Free energy of the face-cubic ferromagnet on the Shastry–Sutherland lattice

The infinite Shastry–Sutherland lattice has sites A, B, C and D in each cell (x,y). The bonds are A–B, A–B(−1,0), A–C, A–C(0,−1), A–D(−1,−1), B–C, B–D, B–D(0,−1), C–D, C–D(−1,0) and their translates, where a bare letter means cell 0. Each site has a unit vector along one of the axes X, Y, Z or their opposites x, y, z, and cᵢⱼ is the scalar product of two of them. The Boltzmann weight has a factor (3/2)^cᵢⱼ for each bond. Z sums these weights on a box of N sites with free boundaries. Bound p = lim (ln Z)/N, which is −βf per site.

Bounds are rounded outwards (lower ones down, upper ones up). Gaps and percentages come from the printed numbers.

The best product state found is uniform. Its mean log weight is zero, so its entropy gives p ≥ 1.7917 (Gibbs–Bogoliubov).

Order the sites by y, then x, then letter, and write the weight as a product of one factor W per site, which depends on that site and on a few earlier ones, its shield. Summing over the last site turns its W into a number R(shield), and so on backwards, so each site multiplies Z by between min R and max R. Moving a positive factor from some sites in one W to their translates in another leaves p unchanged, and can make R more even. Each site is numbered 0, and its shield 1, 2, … is the first k of its list, but always includes those before the semicolon, with which it interacts.
A: B(−1,0), C(0,−1), D(−1,−1); D(−1,0), D(0,−1), C(1,−1)
B: A, D(0,−1); D(−1,0), C(1,−1), D(1,−1), C(2,−1)
C: B, A, D(−1,0); D(1,−1), D(−2,0), C(1,−1)
D: C, B; D(1,−1), D(−1,0), C(1,−1), D(0,−1)
Shield states are listed up to rotations and reflections of all the spins together.

With nothing moved, only the sites that interact with site 0 matter.
A: W = (3/2)^(c₀₁ + c₀₂ + c₀₃), so R(XXX) = 27/8 + 4 + 8/27 = 1657/216, R(XXY) = R(XYX) = R(XYY) = 9/4 + 3/2 + 2 + 4/9 + 2/3 = 247/36, R(XYZ) = 3×3/2 + 3×2/3 = 13/2, and otherwise R = 37/6.
B: W = (3/2)^(c₀₁ + c₀₂), so R(XX) = 9/4 + 4 + 4/9 = 241/36, R(XY) = 2×3/2 + 2 + 2×2/3 = 19/3, R(Xx) = 6.
C: W = (3/2)^(c₀₁ + c₀₂ + c₀₃), so R(XXX) = 27/8 + 4 + 8/27 = 1657/216, R(XXY) = R(XYX) = R(XYY) = 9/4 + 3/2 + 2 + 4/9 + 2/3 = 247/36, R(XYZ) = 3×3/2 + 3×2/3 = 13/2, and otherwise R = 37/6.
D: W = (3/2)^(c₀₁ + c₀₂), so R(XX) = 9/4 + 4 + 4/9 = 241/36, R(XY) = 2×3/2 + 2 + 2×2/3 = 19/3, R(Xx) = 6.
Hence 37/6 × 6 × 37/6 × 6 ≤ e^(4p) ≤ 1657/216 × 241/36 × 1657/216 × 241/36, and 1.805 ≤ p ≤ 1.970.

At k = 2, move factors from 1,3 of A to 0,2 of B; 2,3 of A to 0,3 of C and 1,2 of D to 0,1 of C.
A: W = (3/2)^(c₀₁ + c₀₂ + c₀₃) · (16/17)^(c₁₃ + c₂₃), so R(XXX) = 6.795, R(XXY) = 6.861, R(XXx) = 1.693 + 4×1.129 + 0.753 = 6.962, R(XYX) = R(XYY) = 6.458, R(XYZ) = 6.500, R(XYx) = R(XYy) = 6.552, R(XxX) = R(XxY) = R(Xxx) = 1.500 + 4 + 0.667 = 6.167.
B: W = (3/2)^(c₀₁ + c₀₂) · (17/16)^c₀₂, so R(XX) = 2.391 + 4 + 0.418 = 6.809, R(XY) = 1.500 + 1.594 + 2 + 0.667 + 0.627 = 6.388, R(Xx) = 0.941 + 4 + 1.063 = 6.004.
C: W = (3/2)^(c₀₁ + c₀₂ + c₀₃) · (17/16)^(c₀₁ + c₀₃), so R(XXX) = 3.8101 + 4 + 0.2625 ≈ 8.073, R(XXY) = R(XYY) = 7.030, R(XXx) = R(XYx) = R(Xxx) = 1.500 + 4 + 0.667 = 6.167, R(XYX) = 7.100, R(XYZ) = 6.609, R(XYy) = R(XxY) = 6.225, R(XxX) = 6.284.
D: W = (3/2)^(c₀₁ + c₀₂) · (16/17)^c₁₂, so R(XX) = 36/17 + 4×16/17 + 64/153 = 964/153, R(XY) = 2×3/2 + 2 + 2×2/3 = 19/3, R(Xx) = 6×17/16 = 51/8.
Hence, rounding outwards, 6.166 × 6.003 × 6.166 × 964/153 ≤ e^(4p) ≤ 6.962 × 6.809 × 8.073 × 51/8, and 1.817 ≤ p ≤ 1.950.

At k = 3, move factors from 1,3 of A to 0,2 of B; 2,3 of A to 0,3 of C; 1,2 of C to 0,1 of B; 1,3 of C to 0,3 of B and 1,2 of D to 0,1 of C.
A: W = (3/2)^(c₀₁ + c₀₂ + c₀₃) · (17/18)^(c₁₃ + c₂₃), so R(XXX) = 6.843, R(XXY) = 6.861, R(XXx) = 1.682 + 4×1.121 + 0.747 = 6.913, R(XYX) = R(XYY) = 6.480, R(XYZ) = 6.500, R(XYx) = R(XYy) = 6.529, R(XxX) = R(XxY) = R(Xxx) = 1.500 + 4 + 0.667 = 6.167.
B: W = (3/2)^(c₀₁ + c₀₂) · (18/17)^c₀₂ · (16/15)^c₀₁ · (14/13)^c₀₃, so R(XXX) = 2.737 + 4 + 0.365 = 7.102, R(XXY) = 6.940, R(XXx) = 6.783, R(XYX) = 6.521, R(XYY) = 6.520, R(XYZ) = 6.448, R(XYx) = 6.377, R(XYy) = 6.378, R(XxX) = 6.007, R(XxY) = 6.006, R(Xxx) = 0.935 + 4 + 1.069 = 6.004.
C: W = (3/2)^(c₀₁ + c₀₂ + c₀₃) · (18/17)^(c₀₁ + c₀₃) · (15/16)^c₁₂ · (13/14)^c₁₃, so R(XXX) = 7.006, R(XXY) = 6.581, R(XXx) = 6.226, R(XYX) = 6.579, R(XYY) = 7.020, R(XYZ) = 6.602, R(XYx) = 6.641, R(XYy) = 6.221, R(XxX) = 1.6656 + 4×0.9905 + 0.5890 ≈ 6.217, R(XxY) = 6.636, R(Xxx) = 0.7658 + 4×1.1487 + 1.7231 ≈ 7.084.
D: W = (3/2)^(c₀₁ + c₀₂) · (17/18)^c₁₂, so R(XXX) = R(XXY) = R(XXx) = 17/8 + 4×17/18 + 34/81 = 4097/648, R(XxX) = R(XxY) = R(Xxx) = 6×18/17 = 108/17, and otherwise R = 19/3.
Hence, rounding outwards, 6.166 × 6.004 × 6.216 × 4097/648 ≤ e^(4p) ≤ 6.914 × 7.103 × 7.084 × 108/17, and 1.820 ≤ p ≤ 1.926.

Next, arbitrary moved factors are optimized for each side separately, the lower one by a local search. The upper bound is then the Markov entropy decomposition, which replaces the entropy per site by that of a site given its shield. Gaps are relative to Δ = p − 1.7918, the gain over uniformly random states, which is 0.0773 at the midpoint of the best bounds.
k | shield states | p ≥ | p ≤ | gap/Δ | time
2 | 28 | 1.819 | 1.922 | 133% | 0.09 s
3 | 44 | 1.836 | 1.903 | 87% | 0.1 s
4 | 192 | 1.847 | 1.891 | 57% | 0.2 s
5 | 944 | 1.8650 | 1.8739 | 12% | 0.7 s
6 | 4,992 | 1.8679 | 1.8703 | 3.1% | 9 s

The Bethe approximation, 1.8603, lies 9.8% of Δ below the best lower bound. At k = 4, the upper bound is 1.970 with nothing moved, no better with one-site factors and 1.891 with pairs, as with all factors.

The local distribution that attains the k = 6 upper bound has, uncertified, ⟨cᵢⱼ⟩ = 0.169, against 0 in the product state. With the weight (3/2)^(cᵢⱼ) changed to w^(cᵢⱼ), w = 15/11 gives p ≤ 1.8360 and w = 33/20 gives p ≤ 1.9170. As p is convex in ln w, with slope (5/2)⟨cᵢⱼ⟩, chords to p ≥ 1.8679 prove 0.133 ≤ ⟨cᵢⱼ⟩ ≤ 0.207, averaged over bonds. For the entropy s = p − (5/2)⟨cᵢⱼ⟩ ln(3/2) that means 1.658 ≤ s ≤ 1.736, out of ln 6 = 1.792.